Beyond T2 with three-electron density matrices: the tetrazolide ion (CHN₄⁻), (8e, 8o)

The model geometry is planar C2v, with these bond lengths in Å: C–N1, C–N4 1.33; N1–N2, N3–N4 1.33; N2–N3 1.30; C–H 1.08. Angle: N4–C–N1 112°. H is the Coulomb Hamiltonian of 8 electrons in the 8 natural orbitals of a ¹A₁ CASSCF/cc-pVDZ solution, with 14 inner orbitals (7 a₁, 1 b₁, 6 b₂) kept full. This finite model is defined by its integrals in double precision, and its lower bounds say nothing about the continuum.

Orbitals (C2v labels; main atomic weights):
1 (a₁): σ(C–H); H 1s 46%, C 2p 38%
2 (a₁): σ(N2–N3); N2/N3 2p 89%
3 (a₂): π(N1–N2, N3–N4); N1/N4 2p 77%, N2/N3 2p 22%
4 (b₁): π(N2–N3); N2/N3 2p 91%
5 (a₂): π*(N–N); N2/N3 2p 77%, N1/N4 2p 21%
6 (b₁): π*(C–N); N1/N4 2p 48%, C 2p 42%
7 (b₂): σ*(N2–N3); N2/N3 2p 68%, N2/N3 2s 28%
8 (a₁): σ*(C–H); H 1s 52%, C 2p 24%

The determinant Φ with occupations |22220000⟩ lies at −256.2197 hartree. E is H's lowest singlet eigenvalue, in millihartree (mEh) from there, and −E will be called the correlation energy. How much of the gap that the two-electron conditions leave do the four three-electron conditions close, and which of them matter?

Energy bounds are rounded outwards (lower ones down, upper ones up). The gaps and percentages that follow come from the printed numbers, except the last sentence's shares, which are rounded to add up to 100%.

⟨H⟩ is linear in the one- and two-electron density matrices (the moments), so its minimum under conditions that every state obeys is a lower bound, here certified in interval arithmetic. The minimizing moments are called the optimum. With annihilators a, occupations n = a†a and their total N, ⟨B†B⟩ ≥ 0 for any linear combination B of monomials aa (D), a†a† (Q) or a†a (G). For aaa (T1) or a†aa (T2), the three-electron terms cancel in ⟨B†B + BB†⟩ ≥ 0. The moments are spin-invariant, and obey the sum rules ⟨X(N − 8)⟩ = ⟨XS_z⟩ = 0 for X = 1 or a†a.

Full CI (468 ¹A₁ functions) gives a state Ψ with the leading weights |22220000⟩ 0.930, |22202000⟩ 0.018, |22020200⟩ 0.012, |21211010⟩ 0.012, |22111100⟩ 0.0085, |02220002⟩ 0.0077. Ψ proves E ≤ −103.3601 and is numerically exact, so a lower bound's gap to that is its own slack. With two-electron moments alone:
conditions | E ≥ | gap | gap over −E | seconds
DQG | −113.26 | 9.8999 | 9.6% | 0.4
DQG+T1 | −105.287 | 1.9269 | 1.9% | 0.8
DQG+T1+T2 | −103.775 | 0.4149 | 0.40% | 3.9

T1 and T2 each ask only that a sum of two squares be positive. With three-electron moments as further unknowns, each square can be held positive alone: ⟨B†B⟩ ≥ 0 for B of type aaa (D3) and a†a†a† (Q3), which add up to T1, and a†aa (E3) and a†a†a (F3), which add up to T2. The sum rules, now also with X = a†a†aa, tie the 56 electron triples to the 28 pairs. The unknowns grow from 319 to 4,361, and the new conditions are matrices of these sizes, by spatial symmetry.
operators | a₁ | a₂ | b₁ | b₂
D3, Q3, spin 1/2 | 43 | 42 | 42 | 41
D3, Q3, spin 3/2 | 11 | 14 | 14 | 17
E3, F3, spin 1/2 | 132 | 128 | 128 | 124
E3, F3, spin 3/2 | 54 | 56 | 56 | 58

Each line below adds some of them to DQG+T1+T2. An eigenvalue is the least value of a condition's mean square over B with coefficients of norm 1, and the last column has those below −10⁻⁵ of the conditions left out, at the optimum found. That optimum is uncertified. Its three-electron moments do not enter ⟨H⟩ and need not be unique, so one violated inequality can sometimes be mended at no cost, even where the whole condition cannot.
added | E ≥ | gap over −E | share of the DQG+T1+T2 gap closed | seconds | eigenvalues
D3 and Q3 | −103.774 | 0.40% | 0.2% | 98 | E3 −0.0028, F3 −0.0032
E3 | −103.4496 | 0.087% | 78% | 110 | D3 −0.00002, Q3 −0.00072, F3 −0.00096
F3 | −103.4321 | 0.070% | 83% | 93 | D3 −0.00048, Q3 −0.00001, E3 −0.00072
E3 and F3 | −103.3817 | 0.021% | 95% | 97 | –
all four | −103.3809 | 0.020% | 95% | 110 | –

With D3 and Q3, the optimum violates F3, for example on orbitals 3 [π(N1–N2, N3–N4)], 4 [π(N2–N3)] and 5 [π*(N–N)]. Take B₁ = a†₃↑a†₅↑a₄↓ and B₂ = a†₃↑a†₄↑a₅↓.
rounded mean of | Ψ | optimum
B₁†B₁ = (1−n₃↑)n₄↓(1−n₅↑) = n₄↓ − n₃↑n₄↓ − n₄↓n₅↑ + n₃↑n₄↓n₅↑ | 0.0122 | 0.0125
B₂†B₂ = (1−n₃↑)(1−n₄↑)n₅↓ | 0.0005 | 0.0005
B₁†B₂ = −(1−n₃↑)a†₄↑a†₄↓a₅↓a₅↑ | 0.0024 | 0.0034
In the last column the cross term's size exceeds the Cauchy–Schwarz limit √(0.0125×0.0005) = 0.0025. For B = B₁ − 3B₂, ⟨B†B⟩ = 0.0125 + 9×0.0005 − 6×0.0034 = −0.0034, against 0.0023 in Ψ. T2 lets this pass, because the optimum's ⟨BB†⟩ is about 7.7, which makes up for it. Imposing this 2×2 block alone gains next to nothing.

With E3, the optimum violates F3, for example on orbitals 1 [σ(C–H)], 3 [π(N1–N2, N3–N4)], 4 [π(N2–N3)], 6 [π*(C–N)] and 8 [σ*(C–H)]. Take B₁ = n₃↓a†₆↑, B₂ = a†₈↑a†₈↓a₄↓, B₃ = a†₃↑a†₃↓a₆↓ and B₄ = a†₁↑a†₁↓a₄↓.
rounded mean of | Ψ | optimum
B₁†B₁ = n₃↓(1−n₆↑) = n₃↓ − n₃↓n₆↑ | 0.97706 | 0.97693
B₂†B₂ = n₄↓(1−n₈↑)(1−n₈↓) | 0.96154 | 0.96149
B₃†B₃ = (1−n₃↑)(1−n₃↓)n₆↓ | 0.01272 | 0.01275
B₄†B₄ = (1−n₁↑)(1−n₁↓)n₄↓ | 0.00809 | 0.00810
B₁†B₂ = n₃↓a†₈↑a†₈↓a₆↑a₄↓ | −0.00001 | 0.00000
B₁†B₃ = −a†₃↓a₆↑a₃↓a†₃↑a†₃↓a₆↓ = −a†₃↑a†₃↓a₆↓a₆↑ | 0.11108 | 0.11116
B₁†B₄ = n₃↓a†₁↑a†₁↓a₆↑a₄↓ | 0.00015 | 0.00009
B₂†B₃ = a†₄↓a₈↓a₈↑a†₃↑a†₃↓a₆↓ = a†₃↑a†₃↓a†₄↓a₈↓a₈↑a₆↓ | −0.00019 | −0.00021
B₂†B₄ = n₄↓a†₁↑a†₁↓a₈↓a₈↑ | −0.08756 | −0.08757
B₃†B₄ = a†₆↓a₃↓a₃↑a†₁↑a†₁↓a₄↓ = a†₁↑a†₁↓a†₆↓a₄↓a₃↓a₃↑ | 0.00004 | −0.00053
For B = B₁ − B₂ − 10B₃ − 10B₄, the last column gives ⟨B†B⟩ = 0.97693 + 0.96149 + 100×0.01275 + 100×0.00810 − 2×0.00000 − 20×0.11116 − 20×0.00009 − 20×0.00021 − 20×0.08757 − 200×0.00053 = −0.06318, against 0.04802 in Ψ. T2 lets this pass, because the optimum's ⟨BB†⟩ is about 100, which makes up for it. Imposing this 4×4 block alone gains next to nothing.

With F3, the optimum violates E3, for example on orbitals 1 [σ(C–H)], 3 [π(N1–N2, N3–N4)], 5 [π*(N–N)], 7 [σ*(N2–N3)] and 8 [σ*(C–H)]. Take B₁ = a†₅↓a₁↓a₁↑, B₂ = a†₅↓a₈↓a₈↑ and B₃ = a†₃↓a₇↓a₇↑.
rounded mean of | Ψ | optimum
B₁†B₁ = n₁↑n₁↓(1−n₅↓) = n₁↑n₁↓ − n₁↑n₁↓n₅↓ | 0.95867 | 0.95861
B₂†B₂ = (1−n₅↓)n₈↑n₈↓ | 0.00796 | 0.00793
B₃†B₃ = (1−n₃↓)n₇↑n₇↓ | 0.00016 | 0.00018
B₁†B₂ = (1−n₅↓)a†₁↑a†₁↓a₈↓a₈↑ | −0.08731 | −0.08733
B₁†B₃ = a†₁↑a†₁↓a₅↓a†₃↓a₇↓a₇↑ = −a†₁↑a†₁↓a†₃↓a₇↓a₇↑a₅↓ | 0.00000 | 0.00005
B₂†B₃ = a†₈↑a†₈↓a₅↓a†₃↓a₇↓a₇↑ = −a†₃↓a†₈↑a†₈↓a₇↓a₇↑a₅↓ | 0.00000 | −0.00032
For B = B₁ + 10B₂ + 7B₃, the last column gives ⟨B†B⟩ = 0.95861 + 100×0.00793 + 49×0.00018 − 20×0.08733 + 14×0.00005 − 140×0.00032 = −0.03027, against 0.01631 in Ψ. T2 lets this pass, because the optimum's ⟨BB†⟩ is about 50, which makes up for it. Imposing this 3×3 block alone gives E ≥ −103.4319, closing 0.3% of the gap of that rung.

The optima can be compared with Ψ. In this selection, n with no arrow counts both spins, and S is an orbital's spin.
rounded mean of | Ψ | all four | DQG+T1+T2 | DQG
n₁ | 1.983 | 1.983 | 1.983 | 1.981
n₂ | 1.974 | 1.974 | 1.974 | 1.970
n₃ | 1.959 | 1.959 | 1.959 | 1.949
n₄ | 1.939 | 1.939 | 1.939 | 1.932
n₅ | 0.066 | 0.066 | 0.066 | 0.071
n₆ | 0.035 | 0.035 | 0.036 | 0.049
n₇ | 0.026 | 0.026 | 0.027 | 0.030
n₈ | 0.017 | 0.017 | 0.017 | 0.018
a†₅↑a†₅↓a₄↓a₄↑ | −0.135 | −0.135 | −0.135 | −0.135
a†₆↑a†₆↓a₃↓a₃↑ | −0.111 | −0.111 | −0.112 | −0.130
a†₈↑a†₈↓a₁↓a₁↑ | −0.090 | −0.090 | −0.090 | −0.091
S₂·S₇ | −0.008 | −0.008 | −0.008 | −0.009
S₄·S₅ | −0.007 | −0.007 | −0.007 | −0.007

So −103.3809 ≤ E ≤ −103.3601. The three-electron conditions divide the gap by about 0.4149/0.0208 = 20, for 28 times the run time. What is left is the sum of the certificate's squares in Ψ. In the one found, before rounding, F3 holds 49%, E3 holds 46%, Q3 holds 4% and the others 1%.